BeB⁸⁺ at a bond length of 0.6: bounding the mean inverse distance from the nucleus of charge 4 from both sides by a moment bootstrap

An electron moves around two fixed nuclei on the z axis: A, of charge 5, at z = −0.3, and B, of charge 4, at z = 0.3. The boron nucleus is A, not B. The electron's distances are a from A and b from B. E is the ground-state energy. In atomic units, without the constant Coulomb energy between A and B,
  H = −∇²/2 + V, with V = −5/a − 4/b.
Take it as known from a trial state that E ≤ −19.9398. The trial state's other means are not bounds, however. The task is to bound the mean inverse distance from the nucleus of charge 4 in the exact state, without a basis set.

Use the prolate spheroidal coordinates λ = 5(a + b)/3 and μ = 5(a − b)/3, and let p = λ² − μ², so that λ ≥ 1, −1 ≤ μ ≤ 1 and V = 10μ/(3p) − 30λ/p. The lowest state is unique and has no nodes, so it is a function of λ and μ. With Δ = ∇²,
  |∇λ|² = 100(λ² − 1)/(9p), |∇μ|² = 100(1 − μ²)/(9p), ∇λ·∇μ = 0, Δλ = 200λ/(9p), Δμ = −200μ/(9p).
The quantity to bound is the mean of O = 10λ/(3p) + 10μ/(3p). In the trial state, which comes from a large variational calculation, this mean is about 2.4 (computed).

Let ψ be the lowest state, ⟨X⟩ the mean of X with weight |ψ|², and g = ∇ ln ψ. For any function f, ⟨f(H − E)⟩ = 0, which after integrating by parts reads
  ⟨f|g|²/2 + f(V − E) − Δf/4⟩ = 0.
For any vector field Y, integrating by parts gives
  ⟨Y·g + div Y/2⟩ = 0,
where div(h∇v) = ∇h·∇v + hΔv. Here Y and ∇f must stay bounded near the charges, have no jumps, and grow at most like a power, so that no boundary term is left. The bootstrap keeps a few of these identities, forgets that they come from a wave function, and allows any probability distribution of the configuration and of g that satisfies them. The bound is the most extreme mean of any allowed distribution. An identity that this distribution already satisfies can't improve it alone. One that it violates may not either, if other distributions tie with it. To prove a bound, add the identities with multipliers, so that f and Y become sums. Completing the square in g gives
  ⟨f(V − E) − Δf/4 + div Y/2 − |Y|²/(2f)⟩ ≤ 0, provided that f ≥ 0.
As f ≥ 0, this stays true with E raised to −19.9398. Call the function in these brackets U. Then if O + U ≥ C everywhere, ⟨O⟩ ≥ C, and if O − U ≤ C everywhere, ⟨O⟩ ≤ C. “Proved” means that this was verified rigorously for all configurations by Bernstein subdivision. Proved bounds are rounded outwards. Limits are for ε → 0⁺, and a vanishing probability can still add to a mean that is large there. The distributions are rounded, so they meet even the kept identities only to within about 3% of their terms.

Each round scans a list of 26 simple identities for single additions, taking each f with its matching Y. It also looks for groups, by adding all the identities up to some degree and, if they gain, dropping the least useful in turn. It sets aside additions that gain too little, are numerically doubtful, or would bring more than 6 new identities or 14 in all. Of the rest it keeps the one with the largest estimate of ln(old gap/new gap)/(n + 1), even if another has a better bound. Here n is the number of identities added, and the gap is to the trial state's mean of O. Any other additions shown are picked afterwards, and only if their bounds are worse and don't nearly tie. The tests on the distributions also come afterwards, and play no part in the choice.

First the lower bound. Start with (1) and (2):
  (1) f = 1: ⟨|g|²⟩/2 + 10⟨μ/p⟩/3 − 30⟨λ/p⟩ − E = 0.
  (2) Y = ∇λ: ⟨∇λ·g⟩ + 100⟨λ/p⟩/9 = 0.
These alone give nothing beyond the range of O itself (computed).

Round 1. Some of the candidate identities:
  (3) Y = ∇μ: ⟨∇μ·g⟩ − 100⟨μ/p⟩/9 = 0.
  (4) f = μ: ⟨μ|g|²⟩/2 + 50⟨μ/p⟩/9 − 30⟨λμ/p⟩ + 10⟨μ²/p⟩/3 − E⟨μ⟩ = 0.
  (5) Y = μ∇λ: ⟨μ∇λ·g⟩ + 100⟨λμ/p⟩/9 = 0.
  (6) Y = μ∇μ: ⟨μ∇μ·g⟩ + 50⟨1/p⟩/9 − 50⟨μ²/p⟩/3 = 0.
  (7) f = λ: ⟨λ|g|²⟩/2 − 50⟨λ/p⟩/9 − 30⟨λ²/p⟩ + 10⟨λμ/p⟩/3 − E⟨λ⟩ = 0.
  (8) Y = λ∇λ: ⟨λ∇λ·g⟩ + 50⟨λ²/p⟩/3 − 50⟨1/p⟩/9 = 0.
Adding identities to those kept so far would give (computed):
  (3): ⟨O⟩ ≥ 1.86
  (4) and (5): no gain (meaning under about 1% of what is left to gain)
  (6): ⟨O⟩ ≥ 0.82
  (7) and (8): ⟨O⟩ ≥ 1.08
Keep (3). With f = 0.25 and Y = 0.375∇λ + 0.375∇μ, ⟨O⟩ ≥ 1.85 is proved.
The allowed distribution with the smallest ⟨O⟩ is about this one (computed), which no wave function has:
  probability 0.884 at λ = 2, μ = 0 (in the midplane), with g = −1.5∇λ − 1.5∇μ
  probability 0.093 at λ = 1, μ = 0 (between A and B, in the midplane), with g = −1.5∇λ − 1.5∇μ
  probability 0.023 at λ = 2, μ = 1 (on the axis, 0.30 from B), with g = −1.5∇λ − 1.5∇μ
  probability 0.96ε at λ = 1, μ = ε − 1 (at A), with g = −1.5∇λ − 1.5∇μ

Round 2. Some of the candidate identities, tested on this distribution with E = −19.9398:
  (4) as above.
    Here the left side is 0.3 − 2.6 + 13.9 + 1.6 + 0.5 ≈ 13.7.
  (5) as above.
    Here the left side is −0.38 − 5.16 ≈ −5.54.
  (6) as above.
    Here the left side is 0 + 4.45 − 8.13 ≈ −3.68.
  (7) as above.
    Here the left side is 23.8 − 5.7 − 44.6 − 1.5 + 38.0 ≈ 10.0.
  (9) Y = λ∇μ: ⟨λ∇μ·g⟩ − 100⟨λμ/p⟩/9 = 0.
    Here the left side is −8.92 + 5.16 ≈ −3.76.
  (8) as above.
    Here the left side is −22.9 + 24.8 − 4.5 ≈ −2.6.
  (10) Y = μ²∇λ: ⟨μ²∇λ·g⟩ + 100⟨λμ²/p⟩/9 = 0.
    Here the left side is −0.38 + 5.50 ≈ 5.12.
Adding identities to those kept so far would give (computed):
  (4), (5), (6), (7), (8) and (9): ⟨O⟩ ≥ 2.13
  (10): no gain
  (6): no gain
Keep (4), (5), (6), (7), (8) and (9). Leaving one of them out would give, for example (computed):
  (4), (5), (6), (7) and (9) alone: ⟨O⟩ ≥ 1.99
  (4), (5), (6), (7) and (8) alone: ⟨O⟩ ≥ 2.02
With f = 0.347 + 0.2112λ − 0.253μ and Y = (0.544 + 0.4λ − 0.5μ)∇λ + (0.0004 + 0.43λ − 0.54μ)∇μ, ⟨O⟩ ≥ 2.12 is proved.
The allowed distribution with the smallest ⟨O⟩ is about this one (computed), which no wave function has:
  probability 0.51 at λ = 1.36, μ = −0.76 (0.18 from A), with g = −1.78∇λ − 1.2∇μ
  probability 0.18 at λ = 1.41, μ = −0.75 (0.20 from A), with g = −1.78∇λ − 1.21∇μ
  probability 0.16 at λ = 1.86, μ = 0.52 (0.40 from B), with g = −1.69∇λ − 0.854∇μ
  probability 0.14 at λ = 1, μ = 0.27 (between A and B, 0.22 from B), with g = −1.65∇λ − 0.581∇μ
  probability 0.01 at λ = 1, μ = −0.92 (between A and B, 0.024 from A), with g = −1.78∇λ − 1.17∇μ
  probability 0.082ε at λ = 1/ε + 1, μ = 0 (far away, in the midplane), with g = −1.89∇λ − 2.04∇μ

Round 3. Some of the candidate identities, tested on this distribution with E = −19.9398:
  (11) f = μ²: ⟨μ²|g|²⟩/2 − 50⟨1/p⟩/9 + 50⟨μ²/p⟩/3 − 30⟨λμ²/p⟩ + 10⟨μ³/p⟩/3 − E⟨μ²⟩ = 0.
    Here the left side is 6.4 − 4.4 + 6.4 − 15.2 − 0.9 + 9.1 ≈ 1.4.
  (12) f = λ²: ⟨λ²|g|²⟩/2 + 50⟨1/p⟩/9 − 50⟨λ²/p⟩/3 − 30⟨λ³/p⟩ + 10⟨λ²μ/p⟩/3 − E⟨λ²⟩ = 0.
    Here the left side tends to +∞.
  (13) Y = λ²∇μ: ⟨λ²∇μ·g⟩ − 100⟨λ²μ/p⟩/9 = 0.
    Here the left side is −7.89 + 7.56 ≈ −0.33.
  (14) Y = μ²∇μ: ⟨μ²∇μ·g⟩ + 100⟨μ/p⟩/9 − 200⟨μ³/p⟩/9 = 0.
    Here the left side is −1.99 − 4.36 + 6.00 ≈ −0.35.
  (15) f = λμ: ⟨λμ|g|²⟩/2 + 10⟨λμ²/p⟩/3 − 30⟨λ²μ/p⟩ − E⟨λμ⟩ = 0.
    Here the left side is −8.4 + 1.7 + 20.4 − 10.7 ≈ 3.0.
  (16) Y = λμ∇λ: ⟨λμ∇λ·g⟩ + 50⟨λ²μ/p⟩/3 − 50⟨μ/p⟩/9 = 0.
    Here the left side is 7.3 − 11.3 + 2.2 ≈ −1.8.
  (17) Y = λ²∇λ: ⟨λ²∇λ·g⟩ + 200⟨λ³/p⟩/9 − 100⟨λ/p⟩/9 = 0.
    Here the left side tends to −∞.
  (10) as above.
    Here the left side is −5.91 + 5.63 ≈ −0.28.
Adding identities to those kept so far would give (computed):
  (11), (12) and (13): ⟨O⟩ ≥ 2.203
  (14): ⟨O⟩ ≥ 2.139
  (15) and (16): ⟨O⟩ ≥ 2.136
  (12) and (17): ⟨O⟩ ≥ 2.152
  (10): ⟨O⟩ ≥ 2.136
Keep (11), (12) and (13). Leaving one of them out would give, for example (computed):
  (11) and (13) alone: ⟨O⟩ ≥ 2.162
  (11) and (12) alone: ⟨O⟩ ≥ 2.164
With f = 0.596 + 0.204λ − 0.317μ + 0.006λ² + 0.04μ² and Y = (0.958 + 0.45λ − 0.57μ)∇λ + (0.223 + 0.5λ − 0.8μ − 0.1λ²)∇μ, ⟨O⟩ ≥ 2.195 is proved.
One more round was tried, but did not end in a better proved bound.

Now the upper bound. Start with (1) and (2).
With f = 0.41 and Y = 1.6∇λ, ⟨O⟩ ≤ 27 is proved.
The allowed distribution with the largest ⟨O⟩ is about this one (computed), which no wave function has:
  probability 1 at λ = 1/ε + 1, μ = 0 (far away, in the midplane), with g = −3.9∇λ
  probability 7.7ε at λ = 1 + ε, μ = 1 (at B), with g = −3.9∇λ

Round 1. Some of the candidate identities, tested on this distribution with E = −19.9398:
  (14) as above.
    Here the left side is 0 + 42.8 − 85.6 ≈ −42.8.
  (9) as above.
    Here the left side is 0 − 42.8 ≈ −42.8.
  (3) as above.
    Here the left side is 0 − 42.8 ≈ −42.8.
  (6) as above.
    Here the left side is 0 + 21.4 − 64.2 ≈ −42.8.
Adding identities to those kept so far would give (computed):
  (14): ⟨O⟩ ≤ 15.4
  (9): ⟨O⟩ ≤ 17.2
  (3): ⟨O⟩ ≤ 15.4
  (6): ⟨O⟩ ≤ 4.1
Keep (6). With f = 1 and Y = 1.86∇λ − 1.4μ∇μ, ⟨O⟩ ≤ 4.08 is proved.
One more round was tried, but did not end in a better proved bound.

Together, 2.195 ≤ ⟨O⟩ ≤ 4.08.